Solvable potentials from below for a quadratic-plus-quartic potential in three dimensions

(a) A particle in three dimensions has H = −∇² + V with V = r⁴/2 + 2r² (ħ²/2m = 1). E₀ < E₁ < … are its levels among radial states. Bound the first levels from below, each by its own solvable potential, and enclose the spacing E₁ − E₀.
(b) E₀ < E₁ < … are its levels with angular momentum ℓ = 2. The rest is as in (a).
(c) E₀ < E₁ < … are its levels with angular momentum ℓ = 3. The rest is as in (a).

Bounds are rounded outwards (lower ones down, upper ones up). Percentages and bounds on E₁ − E₀ come from the rounded numbers as printed.

(a) Here ∇²ψ = ψ″ + 2ψ′/r, with weight r².

By the min–max principle, V ≥ V₀ + C everywhere puts each level at least C above the matching level of V₀. The best V₀ can differ for each n.

Level n = 0. The harmonic potential V₀ = 25r²/9 has levels eₙ = (5/3)(4n + 3). Since
  V − V₀ + 49/162 = r⁴/2 − 7r²/9 + 49/162 = (1/2)(r² − 7/9)² ≥ 0
min–max gives E₀ ≥ 5 − 49/162 = 761/162.

Level n = 1. The harmonic potential V₀ = 4r² has levels eₙ = 2(4n + 3). Since
  V − V₀ + 2 = r⁴/2 − 2r² + 2 = (1/2)(r² − 2)² ≥ 0
min–max gives E₁ ≥ 14 − 2 = 12.

Level n = 2. With the same comparison to V₀ = 4r², min–max gives E₂ ≥ 22 − 2 = 20.

Upper bounds. The eigenvalues of H on any two-dimensional subspace, its Ritz values, lie above E₀ and E₁ in turn. Take φ = e^(−r²) and the orthogonal χ = (r² − 3/4)φ. Matrix elements are taken as (g, Hh) = ∫(g′h′ + Vgh). Averaging over the normalized φ², ⟨rⁿ⁺²⟩/⟨rⁿ⟩ = (n + 3)/4, so ⟨r²⟩ = 3/4, ⟨r⁴⟩ = 15/16, ⟨r⁶⟩ = 105/64 and ⟨r⁸⟩ = 945/256. Then
  (φ, Hφ) = ⟨r⁴/2 + 6r²⟩ = 15/32 + 9/2 = 159/32
  (φ, Hχ) = ⟨r⁶/2 + 45r⁴/8 − 17r²/2⟩ = 105/128 + 675/128 − 51/8 = −9/32
  (χ, Hχ) = ⟨r⁸/2 + 21r⁶/4 − 535r⁴/32 + 107r²/8⟩ = 945/512 + 2205/256 − 8025/512 + 321/32 = 1233/256
  ‖χ‖² = ⟨r⁴ − 3r²/2 + 9/16⟩ = 15/16 − 9/8 + 9/16 = 3/8
The Ritz values solve (E − 159/32)(E − 411/32) = 27/128, so E₀ ≤ 285/32 − √((63/16)² + 27/128) < 4.95 and E₁ ≤ 285/32 + √((63/16)² + 27/128) < 12.88.

So 4.69 ≤ E₀ ≤ 4.95 and 12.00 ≤ E₁ ≤ 12.88, which gives 7.05 ≤ E₁ − E₀ ≤ 8.19. Numerically (not certified) the levels are 4.935, 12.825 and 21.811, so the lower bounds 4.69, 12.00 and 20.00 miss by 3.1%, 10% and 23% of the first spacing.

(b) Writing ψ = r²Yf(r), with Y a spherical harmonic, makes f a radial function in 7 dimensions, with ∇²f = f″ + 6f′/r and weight r⁶.

Level n = 0. The harmonic potential V₀ = 4r² has levels eₙ = 2(4n + 7). Since
  V − V₀ + 2 = r⁴/2 − 2r² + 2 = (1/2)(r² − 2)² ≥ 0
min–max gives E₀ ≥ 14 − 2 = 12.

Level n = 1. The harmonic potential V₀ = 81r²/16 has levels eₙ = (9/4)(4n + 7). Since
  V − V₀ + 19/4 = r⁴/2 − 49r²/16 + 19/4 = (1/2)(r² − 49/16)² + 31/512 ≥ 0
min–max gives E₁ ≥ 99/4 − 19/4 = 20.

Level n = 2. The harmonic potential V₀ = 49r²/9 has levels eₙ = (7/3)(4n + 7). Since
  V − V₀ + 6 = r⁴/2 − 31r²/9 + 6 = (1/2)(r² − 31/9)² + 11/162 ≥ 0
min–max gives E₂ ≥ 35 − 6 = 29.

Upper bounds. Take φ = √r·e^(−5r²/4) and the orthogonal χ = (r² − 8/5)φ. Averaging over the normalized φ², ⟨rⁿ⁺²⟩/⟨rⁿ⟩ = (n + 8)/5, so ⟨1/r²⟩ = 5/6, ⟨r²⟩ = 8/5, ⟨r⁴⟩ = 16/5, ⟨r⁶⟩ = 192/25 and ⟨r⁸⟩ = 2688/125. Then
  (φ, Hφ) = ⟨r⁴/2 + 33r²/4 − 5/2 + 1/(4r²)⟩ = 8/5 + 66/5 − 5/2 + 5/24 = 1501/120
  (φ, Hχ) = ⟨r⁶/2 + 149r⁴/20 − 207r²/10 + 21/4 − 2/(5r²)⟩ = 96/25 + 596/25 − 828/25 + 21/4 − 1/3 = −157/300
  (χ, Hχ) = ⟨r⁸/2 + 133r⁶/20 − 1881r⁴/50 + 5137r²/100 − 52/5 + 16/(25r²)⟩ = 1344/125 + 6384/125 − 15048/125 + 10274/125 − 52/5 + 8/15 = 5162/375
  ‖χ‖² = ⟨r⁴ − 16r²/5 + 64/25⟩ = 16/5 − 128/25 + 64/25 = 16/25
The Ritz values solve (E − 1501/120)(E − 2581/120) = 24649/57600, so E₀ ≤ 2041/120 − √((9/2)² + 24649/57600) < 12.47 and E₁ ≤ 2041/120 + √((9/2)² + 24649/57600) < 21.56.

So 12.00 ≤ E₀ ≤ 12.47 and 20.00 ≤ E₁ ≤ 21.56, which gives 7.53 ≤ E₁ − E₀ ≤ 9.56. Numerically (not certified) the levels are 12.440, 21.492 and 31.367, so the lower bounds 12.00, 20.00 and 29.00 miss by 4.9%, 16% and 26% of the first spacing.

(c) Writing ψ = r³Yf(r), with Y a spherical harmonic, makes f a radial function in 9 dimensions, with ∇²f = f″ + 8f′/r and weight r⁸.

Level n = 0. The harmonic potential V₀ = 4r² has levels eₙ = 2(4n + 9). Since
  V − V₀ + 2 = r⁴/2 − 2r² + 2 = (1/2)(r² − 2)² ≥ 0
min–max gives E₀ ≥ 18 − 2 = 16.

Level n = 1. The harmonic potential V₀ = 49r²/9 has levels eₙ = (7/3)(4n + 9). Since
  V − V₀ + 6 = r⁴/2 − 31r²/9 + 6 = (1/2)(r² − 31/9)² + 11/162 ≥ 0
min–max gives E₁ ≥ 91/3 − 6 = 73/3.

Level n = 2. The harmonic potential V₀ = 25r²/4 has levels eₙ = (5/2)(4n + 9). Since
  V − V₀ + 289/32 = r⁴/2 − 17r²/4 + 289/32 = (1/2)(r² − 17/4)² ≥ 0
min–max gives E₂ ≥ 85/2 − 289/32 = 1071/32.

Upper bounds. Take φ = √r·e^(−5r²/4) and the orthogonal χ = (r² − 2)φ. Averaging over the normalized φ², ⟨rⁿ⁺²⟩/⟨rⁿ⟩ = (n + 10)/5, so ⟨1/r²⟩ = 5/8, ⟨r²⟩ = 2, ⟨r⁴⟩ = 24/5, ⟨r⁶⟩ = 336/25 and ⟨r⁸⟩ = 5376/125. Then
  (φ, Hφ) = ⟨r⁴/2 + 33r²/4 − 5/2 + 1/(4r²)⟩ = 12/5 + 33/2 − 5/2 + 5/32 = 2649/160
  (φ, Hχ) = ⟨r⁶/2 + 29r⁴/4 − 24r² + 25/4 − 1/(2r²)⟩ = 168/25 + 174/5 − 48 + 25/4 − 5/16 = −217/400
  (χ, Hχ) = ⟨r⁸/2 + 25r⁶/4 − 87r⁴/2 + 277r²/4 − 15 + 1/r²⟩ = 2688/125 + 84 − 1044/5 + 277/2 − 15 + 5/8 = 20829/1000
  ‖χ‖² = ⟨r⁴ − 4r² + 4⟩ = 24/5 − 8 + 4 = 4/5
The Ritz values solve (E − 2649/160)(E − 20829/800) = 47089/128000, so E₀ ≤ 17037/800 − √((237/50)² + 47089/128000) < 16.52 and E₁ ≤ 17037/800 + √((237/50)² + 47089/128000) < 26.08.

So 16.00 ≤ E₀ ≤ 16.52 and 24.33 ≤ E₁ ≤ 26.08, which gives 7.81 ≤ E₁ − E₀ ≤ 10.08. Numerically (not certified) the levels are 16.508, 26.042 and 36.313, so the lower bounds 16.00, 24.33 and 33.46 miss by 5.3%, 18% and 30% of the first spacing.